Band bottom of a rectangular array of antidots with plane group pm

A particle in the infinite continuum has H = −∇²/(4π²) + V. The cell is spanned by perpendicular vectors of lengths 1 and 1.25. With centres in fractional coordinates, V = 5 in discs of radius 0.1 centred at (1/4, 0.4) and (3/4, 0.4); V = 5 in a disc of radius 0.15 centred at (1/2, 0); and V = 0 elsewhere. Bound its least energy E₀.

Bounds are rounded outwards (lower ones down, upper ones up), and each term in a sum's upper bound is rounded up. Percentage widths come from the printed numbers.

The discs fill f = 2×π×0.1²/1.25 ≈ 0.050265 and π×0.15²/1.25 ≈ 0.056549 of the cell. So ⟨V⟩ ≈ 0.53407, its variance is σ² ≈ 2.385, and 0 ≤ E₀ ≤ 0.535. Wave vectors are listed in the reciprocal basis, so exp(2πi G·r) is periodic for integers G = (h, j), and |G|² = h² + 0.64j². The ground state is periodic, and every wave but the constant has kinetic energy t = |G|² ≥ 0.64. Temple's bound is ⟨V⟩ − σ²/(0.64 − ⟨V⟩) ≥ −22.0, no better than min V. Capping all those t at 0.64 lowers H to 0.64 + V minus 0.64 times the projector on the constant. So E is a lower bound if 0.64 + V − E is positive, with harmonic mean at least 0.64. At E = 0.061 that mean is 1/(0.050265/5.579 + 0.056549/5.579 + 0.893186/0.579) ≈ 0.6403.

The Fourier coefficients are V(G) = Σ V f F S, where F = 2J₁(x)/x at x = 2π|G| × radius, and S is the mean of exp(−2πi G·r) over the centres. Let w sum |V(G)|² over a set of equivalent G, so that by Parseval the w total σ². Off the constant, H ≥ t, so by the Schur complement any E below 0.64 with Σ w/(t − E) ≤ ⟨V⟩ − E is a lower bound. Try E = −0.158, with F and w calculated from unrounded values:

G | count | t | x | F | S | w | w/(t + 0.158) ≤
(0, 1) | 2 | 0.64 | 0.50, 0.75 | 0.969, 0.931 | −0.809 − 0.588i, 1 | 0.0497 | 0.0623
(1, 0) | 2 | 1 | 0.63, 0.94 | 0.951, 0.893 | 0, −1 | 0.1275 | 0.1102
(1, 1) | 4 | 1.64 | 0.80, 1.21 | 0.921, 0.829 | 0, −1 | 0.2196 | 0.1222
(0, 2) | 2 | 2.56 | 1.01, 1.51 | 0.879, 0.741 | 0.309 + 0.951i, 1 | 0.2427 | 0.0893
(1, 2) | 4 | 3.56 | 1.19, 1.78 | 0.834, 0.654 | 0, −1 | 0.1366 | 0.0368
(2, 0) | 2 | 4 | 1.26, 1.88 | 0.815, 0.617 | −1, 1 | 0.00185 | 0.0005
(2, 1) | 4 | 4.64 | 1.35, 2.03 | 0.788, 0.566 | 0.809 + 0.588i, 1 | 0.4644 | 0.0968
(0, 3) | 2 | 5.76 | 1.51, 2.26 | 0.741, 0.483 | 0.309 − 0.951i, 1 | 0.1382 | 0.0234

The remaining 1.0045, or 42% of σ², has t ≥ 6.56 and adds at most 0.1496. The total, 0.6911, is under ⟨V⟩ − E ≥ 0.6920, so E₀ ≥ −0.158, which is worse than 0.061, and even than min V.

Now keep all waves below t = Λ, and write [g] for a function's matrix in them. Schur's bound subtracts ([V²] − [V]²)/(Λ − E) from [V]. Capping the kinetic energy at Λ replaces [V] by [1/(Λ + V − E)]⁻¹ − Λ + E, since a positive g is at least [1/g]⁻¹. Either way, E is a lower bound if t plus that matrix has no eigenvalue below E.

waves | Λ | Ritz (upper) | Schur | capped | width/(⟨V⟩ − E₀) | time
1 | 0.640 | 0.54 | −0.96 | 0.06 | 158% | 6 ms
9 | 2.56 | 0.31 | −0.23 | 0.16 | 49% | 8 ms
23 | 6.56 | 0.242 | 0.195 | 0.210 | 11% | 11 ms
71 | 18.6 | 0.2324 | 0.2238 | 0.2250 | 2.4% | 31 ms
199 | 51.6 | 0.2305 | 0.2285 | 0.2286 | 0.62% | 0.2 s
603 | 153 | 0.22994 | 0.22956 | 0.22956 | 0.12% | 2.1 s

So 0.22956 ≤ E₀ ≤ 0.22994. From 71 waves on, the width falls about as Λ^−1.4. The Ritz state has kinetic energy 0.14, and 1.1% and 0.77% of its weight in the two sets of discs, which fill 5.0% and 5.7%.

Second-order perturbation theory has Σw/t ≈ 0.0777 + 0.1275 + 0.1339 + 0.0948 + 0.0384 + 0.0005 + 0.1001 + 0.0240, plus at most 0.1532. Its energy, in [−0.217, −0.062], is provably too low.

At other strengths:

V scaled by | ⟨V⟩ | capped, one wave | E₀ from 199 waves
−1 | −0.534 | −4.438 | [−2.261, −2.246]
0.25 | 0.134 | 0.046 | [0.1012, 0.1015]
1 | 0.534 | 0.061 | [0.2286, 0.2305]
4 | 2.136 | 0.066 | [0.3293, 0.3368]